Seven quantum particles joined as a network of 16 bonds: bounds from springs

Seven distinguishable particles of mass 1 move in the three-dimensional continuum at zero total momentum. They are bonded along 12, 14, 15, 16, 17, 24, 25, 26, 34, 35, 36, 37, 45, 47, 57, 67, and H = Σpᵢ²/2mᵢ + Σ_bonds v(r), with ħ = 1. Bound the ground-state energy E for v = √r and v = r⁴.

Bounds are rounded outwards (lower ones down, upper ones up), and the constants in their formulas in the safe direction. Percentages come from the printed numbers.

If the kinetic energy is at least Σap², with each p conjugate to its bond, then E is at least the sum of the lowest levels e(a) of ap² + v. The naive split divides each particle's 1/2m equally among its bonds. Any springs kr²/2 on the bonds give a split that wastes nothing: if their ground state has ⟨r²⟩ = (3/2)D on a bond, then a = kD²/2 and p = Σₗ⟨rₗ·r⟩pₗ/⟨r²⟩ (optimized Hall–Post). In the tables D, a and e are rounded down in turn, and sums count each bond of a row. For k = 1 the normal modes' z = ω² solve (z − 4)(z − 5)(z − 6)(z − 7)(z² − 10z + 23) = 0, and are 3.59, 4, 5, 6, 6.41, 7, so Σω = ΣD ≈ 13.76.
bonds | naive a | D | a
12, 37 | 1/10 + 1/8 = 9/40 | 0.861573 | 0.371154
14, 15, 47, 57 | 1/10 + 1/10 = 1/5 | 0.826919 | 0.341897
16, 67 | 1/10 + 1/8 = 9/40 | 0.872795 | 0.380885
17 | 1/10 + 1/10 = 1/5 | 0.828719 | 0.343387
24, 25, 34, 35 | 1/8 + 1/10 = 9/40 | 0.874028 | 0.381962
26, 36 | 1/8 + 1/8 = 1/4 | 0.919904 | 0.423111
45 | 1/10 + 1/10 = 1/5 | 0.816496 | 0.333332

For v = √r, scaling gives e(a) ≥ 1.83339 a^(1/5). The best springs obey k ∝ 1/D^(3/4), solved by iteration (0.06 s) and rounded.
bond | naive e | e at k = 1 | tuned k | D | a | e
12 (×2) | 1.360 | 1.50371 | 0.95 | 0.88452 | 0.37162 | 1.50409
14 (×4) | 1.328 | 1.47922 | 0.99 | 0.83724 | 0.34698 | 1.48359
16 (×2) | 1.360 | 1.51151 | 0.94 | 0.90006 | 0.38075 | 1.51141
17 | 1.328 | 1.48051 | 0.99 | 0.83910 | 0.34852 | 1.48491
24 (×4) | 1.360 | 1.51237 | 0.94 | 0.89764 | 0.37870 | 1.50978
26 (×2) | 1.389 | 1.54363 | 0.89 | 0.96070 | 0.41071 | 1.53448
45 | 1.328 | 1.47173 | 1 | 0.82619 | 0.34129 | 1.47869
Summing over bonds gives E ≥ 21.626 (naive), 24.03630 (k = 1) and 24.03704 (tuned k). Parabolas α + 0.255 kr²/2 that touch v lie above it, so envelope theory gives Σα + (3/2)Σω ≤ 15.260 + 20.146 × √0.255, and E ≤ 25.434. A Gaussian with variances sD has ⟨H⟩ ≤ 5.0364/s + 19.114 s^(1/4), so E ≤ 24.146 at s = 1.04. Write it as exp(−ρ²/4s). Any function of this hyperradius ρ sees at most −1.1192∇² + 9.3778 √ρ in 18 dimensions, the operator that reproduces those terms, so E ≤ 24.123.
Thus 24.03704 ≤ E ≤ 24.123. Relative to the best upper bound, the three splits fall short by 10%, 0.36% and 0.36%, and the envelope misses by 5.4%. Tuning the springs closes under 1% of the gap left at k = 1.

For v = r⁴, scaling gives e(a) ≥ 3.79967 a^(2/3). The best springs obey k ∝ D, solved by iteration (0.05 s) and rounded.
bond | naive e | e at k = 1 | tuned k | D | a | e
12 (×2) | 1.405 | 1.9623 | 0.95 | 0.883150 | 0.370478 | 1.9599
14 (×4) | 1.299 | 1.8578 | 0.92 | 0.856896 | 0.337764 | 1.8428
16 (×2) | 1.405 | 1.9965 | 0.96 | 0.891386 | 0.381393 | 1.9983
17 | 1.299 | 1.8632 | 0.92 | 0.858682 | 0.339173 | 1.8479
24 (×4) | 1.405 | 2.0002 | 0.96 | 0.895466 | 0.384892 | 2.0105
26 (×2) | 1.507 | 2.1414 | 1 | 0.930108 | 0.432550 | 2.1732
45 | 1.299 | 1.8266 | 0.91 | 0.846667 | 0.326164 | 1.8004
Summing over bonds gives E ≥ 22.048 (naive), 31.3222 (k = 1) and 31.3243 (tuned k). Parabolas α + 3.15 kr²/2 that touch v lie below it, so envelope theory gives Σα + (3/2)Σω ≥ −8.927 + 20.103 × √3.15, and E ≥ 26.752. A Gaussian with variances sD has ⟨H⟩ ≤ 5.0258/s + 187.17 s², so E ≤ 31.719 at s = 0.238. Functions of its hyperradius see at most −1.1169∇² + 0.51992 ρ⁴ in 18 dimensions, so E ≤ 31.616.
Thus 31.3243 ≤ E ≤ 31.616. Relative to the best upper bound, the three splits fall short by 30%, 0.93% and 0.92%, and the envelope misses by 15%. Tuning the springs closes under 1% of the gap left at k = 1.